The order of the 1s 3ℓ levels of charges −2, −1, +4 with masses 0.5, 1, ∞

Particles 1, 2 and 3 have charges −2, −1, +4 and masses 0.5, 1, ∞, and move in continuous space. With ħ = 1,
H = p₁² + p₂²/2 − 8/r₁ − 4/r₂ + 2/r₁₂,
where r₁ and r₂ are measured from particle 3.
Without the repulsion, the third S, the second P° and the lowest D levels coincide, in the shell 1s 3ℓ. The mark ° means odd parity. In all these sectors the continuum starts at E∞ = −16, the 1s energy of the pair (1, 3). Prove in which order the levels lie, by enclosing their binding energies B = E∞ − E.

Bounds and intervals are rounded outwards (lower ends down, upper ends up). So are the percentages, which come from the printed intervals.

First-order perturbation theory, which proves no order, starts from B = 0.8889 and raises the energies by these amounts:
level | direct repulsion | B
S | 0.7959 | 0.0930
P° | 0.8706 | 0.0183
D | 0.8882 | 0.0007
It suggests the energy order S < P° < D.

A proof needs an upper bound on one level to fall below a lower bound on another. Bazley's projection replaces 1/r₁₂ by the inverse of the matrix of r₁₂ on j hydrogenic states, which by Cauchy–Schwarz lowers every level. It bounds B for each level and for the next one of its sector:
level | j | B ≤ | next level's B ≤ | exponents of r₁, r₂ in its trial function
S | 13 | 0.2752 | 0.1470 | (4, 0.67) (4.6, 4.6)
P° | 11 | 0.2364 | 0.1309 | (4, 0.51) (4.6, 4.6)
D | 9 | 0.2250 | 0.1262 | (4, 1.1) (3.1, 3.1)

With ρ the bound on the next level, Temple's inequality E ≥ ⟨H⟩ − σ²/(ρ − ⟨H⟩) turns a function of small variance σ² into a lower bound, and Lehmann's method picks the best one. Rayleigh–Ritz gives the upper bound. The functions are those exponentials times angular factors and polynomials of degree up to Ω in r₁, r₂, r₁₂. Some exponents were tuned beforehand with dozens of terms, which the times leave out. Brackets give the best interval for B so far, Bazley's bound included. A level is refined, up to Ω = 11 or 380 terms, only while its interval overlaps another's, and otherwise keeps its last one.
Ω = 2 (up to 16 terms, 0.1 s): S [0.2523, 0.2752], P° [0.2213, 0.2364], D [0.2200, 0.2250]. In energy, this puts S below P° and D.
Ω = 3 (up to 38 terms, 0.2 s): P° [0.2246, 0.2348], D [0.22211, 0.22275]. In energy, this puts P° below D.

So the energies obey S < P° < D. Between neighbours whose order is proved, B falls by 6.9 to 19% from S to P° and 0.82 to 5.5% from P° to D. First order has every proved pair right.